When does the tail 1/r⁶ + 1/r⁸ outside a hard core first bind in two dimensions, |m| = 1? Pointwise and averaged bounds

Take H = −∇² − g v(r) (ħ = 1, mass ½) in the continuum in two dimensions, with v(r) = 1/r⁶ + 1/r⁸ outside a hard core at r = 1, where the wavefunction vanishes. Bound states with |m| = 1 appear at g = g₁, g₂, …. Write the radial function at zero energy as f/r, and bound g₁ by iterating from f₀ = 1. Compare the start 1 − 1/r, and the case of |m| = 2.

Bounds are rounded outwards (lower ones down, upper ones up), and Temple's parameter ρ is rounded down. Errors and gaps come from the printed numbers.

Let h = Gf be the bounded solution of −h″ + h′/r = v f with h(1) = 0. G has a positive kernel and eigenvalues 1/gⱼ, so g₁ lies between the extremes of f/Gf for any positive f (Collatz–Wielandt). Put fₙ₊₁ = Gfₙ.

v f₀ = 1/r⁶ + 1/r⁸
f₁ = 1/16 − 1/(24r⁴) − 1/(48r⁶)
f₀/f₁ has its minimum 1/(1/16) = 16 at r = ∞, and diverges at r = 1. Indeed f₀ − 16f₁ = z⁴(2 + z²)/3 ≥ 0, with z = 1/r.
v f₁ = 1/(16r⁶) + 1/(16r⁸) − 1/(24r¹⁰) − 1/(16r¹²) − 1/(48r¹⁴)
f₂ = 221/80640 − 1/(384r⁴) − 1/(768r⁶) + 1/(1920r⁸) + 1/(1920r¹⁰) + 1/(8064r¹²)
f₁/f₂ has its minimum (1/16)/(221/80640) = 5040/221 ≈ 22.805 at r = ∞, and has its maximum, from the slopes, (7/24)/(33/4480) = 3920/99 ≈ 39.596 at r = 1. Indeed f₁ − (5040/221)f₂ = z⁴(1 − z²)(94 + 141z² + 78z⁴ + 15z⁶)/5304 ≥ 0, with z = 1/r.
v f₂ = 221/(80640r⁶) + 221/(80640r⁸) − 1/(384r¹⁰) − 1/(256r¹²) − 1/(1280r¹⁴) + 1/(960r¹⁶) + 13/(20160r¹⁸) + 1/(8064r²⁰)
f₃ = 421/3870720 − 221/(1935360r⁴) − 221/(3870720r⁶) + 1/(30720r⁸) + 1/(30720r¹⁰) + 1/(215040r¹²) − 1/(215040r¹⁴) − 13/(5806080r¹⁶) − 1/(2903040r¹⁸)
f₂/f₃ has its minimum (221/80640)/(421/3870720) = 10608/421 ≈ 25.197 at r = ∞, and has its maximum, from the slopes, (33/4480)/(1537/5806080) = 42768/1537 ≈ 27.826 at r = 1. Then f₄ is found in the same way, but not written out.

G is symmetric, so aᵢ₊ⱼ = ∫₁^∞ v fᵢ fⱼ dr/r depends only on i + j, and each aₖ/aₖ₊₁ is a Rayleigh quotient above g₁.
a₀ = 1/6 + 1/8 = 7/24 ≈ 0.2916667
a₁ = 1/96 + 1/128 − 1/240 − 1/192 − 1/672 = 33/4480 ≈ 0.007366071, a₀/a₁ = 3920/99 ≈ 39.59596
a₂ = 1537/5806080 ≈ 0.0002647225, a₁/a₂ = 42768/1537 ≈ 27.82563
a₃ ≈ 9.978992×10⁻⁶, a₂/a₃ = 123082960/4639741 ≈ 26.52798
a₄ ≈ 3.798515×10⁻⁷, a₃/a₄ = 167030676/6358043 ≈ 26.27077

Temple's inequality needs a number ρ ≤ g₂. Here Tr G = ∫₁^∞ r v (1 − 1/r²) dr/2 = 1/16 = 0.0625, so g₁ ≤ a₁/a₂ ≤ 27.83 gives g₂ ≥ 1/(1/16 − 1/27.83) ≥ 37.6. With ρ = 37.6, g₁ ≥ (ρaₖ₊₁ − aₖ)/(ρaₖ₊₂ − aₖ₊₁) if the numerator is positive, and k = 2 gives about 0.000110488/(4.30343×10⁻⁶). The row for fₙ gives the extremes of fₙ₋₁/fₙ, and then Temple's lower and Rayleigh's upper bound from the unrounded moments up to a₂ₙ, each pair with its relative gap.

iterate | least ratio | greatest | gap/g₁ | Temple | Rayleigh | gap/g₁
f₁ | 16.0 | none | open | none | 27.9 | open
f₂ | 22.8 | 39.6 | 64% | 25.67 | 26.271 | 2.3%
f₃ | 25.19 | 27.9 | 10% | 26.165 | 26.1982 | 0.13%
f₄ | 25.92 | 26.53 | 2.3% | 26.1919 | 26.19386 | 0.0075%

A validated node count gives 26.193581 < g₁ < 26.193582, and g₂ ≈ 105.9. Measured from the middle of that interval, the last step divided the least ratio's error by 3.7 and Rayleigh's by 17. Knowing g₂ ≥ 105 would raise Temple's bound at f₂ to 26.1849, and cut its error from 2.0% to 0.033%.

Starting instead from f₀ = 1 − 1/r:
v f₀ = 1/r⁶ − 1/r⁷ + 1/r⁸ − 1/r⁹
f₁ = 13/720 − 1/(24r⁴) + 1/(35r⁵) − 1/(48r⁶) + 1/(63r⁷)
f₀/f₁ has an interior minimum just above 24.1 at r ≈ 1.2, and has its maximum 1/(13/720) = 720/13 ≈ 55.385 at r = ∞.
v f₁ = 13/(720r⁶) + 13/(720r⁸) − 1/(24r¹⁰) + 1/(35r¹¹) − 1/(16r¹²) + 2/(45r¹³) − 1/(48r¹⁴) + 1/(63r¹⁵)
f₂ = 4453/6918912 − 13/(17280r⁴) − 13/(34560r⁶) + 1/(1920r⁸) − 1/(3465r⁹) + 1/(1920r¹⁰) − 2/(6435r¹¹) + 1/(8064r¹²) − 1/(12285r¹³)
f₁/f₂ has an interior minimum just above 25.51 at r ≈ 1.04, and has its maximum (13/720)/(4453/6918912) = 624624/22265 ≈ 28.054 at r = ∞.
a₀ = 1/6 − 2/7 + 1/4 − 2/9 + 1/10 = 11/1260 ≈ 0.008730159
a₁ = 17063/51891840 ≈ 0.0003288186, a₀/a₁ = 453024/17063 ≈ 26.55008
a₂ ≈ 0.000012519336, a₁/a₂ ≈ 26.26486
So a₁/a₂ gives g₁ ≤ 26.265, an error of 0.27% instead of 6.5%, and f₁/f₂ lies between 25.51 and 28.1, a gap of 9.9% instead of 64%.

For |m| = 2, the radial function is f/r², −h″ + 3h′/r = v f with h(1) = 0, and aᵢ₊ⱼ = ∫₁^∞ v fᵢ fⱼ dr/r³. From f₀ = 1:
v f₀ = 1/r⁶ + 1/r⁸
f₁ = 23/480 − 1/(32r⁴) − 1/(60r⁶)
f₀/f₁ has its minimum 1/(23/480) = 480/23 ≈ 20.870 at r = ∞, and diverges at r = 1. Indeed f₀ − (480/23)f₁ = z⁴(15 + 8z²)/23 ≥ 0, with z = 1/r.
v f₁ = 23/(480r⁶) + 23/(480r⁸) − 1/(32r¹⁰) − 23/(480r¹²) − 1/(60r¹⁴)
f₂ = 1243/806400 − 23/(15360r⁴) − 23/(28800r⁶) + 1/(3072r⁸) + 23/(67200r¹⁰) + 1/(11520r¹²)
f₁/f₂ has its minimum (23/480)/(1243/806400) = 38640/1243 ≈ 31.086 at r = ∞, and has its maximum, from the slopes, (9/40)/(499/134400) = 30240/499 ≈ 60.601 at r = 1. Indeed f₁ − (38640/1243)f₂ = z⁴(1 − z²)(18255 + 27991z² + 15916z⁴ + 3220z⁶)/1193280 ≥ 0, with z = 1/r.
a₀ = 1/8 + 1/10 = 9/40 = 0.225
a₁ = 23/3840 + 23/4800 − 1/384 − 23/6720 − 1/960 = 499/134400 ≈ 0.003712798, a₀/a₁ = 30240/499 ≈ 60.60120
a₂ = 387313/4257792000 ≈ 0.00009096569, a₁/a₂ = 15808320/387313 ≈ 40.81536
a₃ ≈ 2.36945345×10⁻⁶, a₂/a₃ ≈ 38.39100
a₄ ≈ 6.26099064×10⁻⁸, a₃/a₄ ≈ 37.84471
Tr G² = 141/179200 ≈ 0.00078683 and g₁ ≤ a₁/a₂ ≤ 40.82 allow ρ = 73.1. Temple's quotient at f₂ is about 0.0000822414/(2.20733×10⁻⁶), so the moments give 37.25 ≤ g₁ ≤ 37.85, while f₁/f₂ lies between 31.0 and 60.7. These gaps are 1.6% and 79% of the node count's g₁ ≈ 37.65.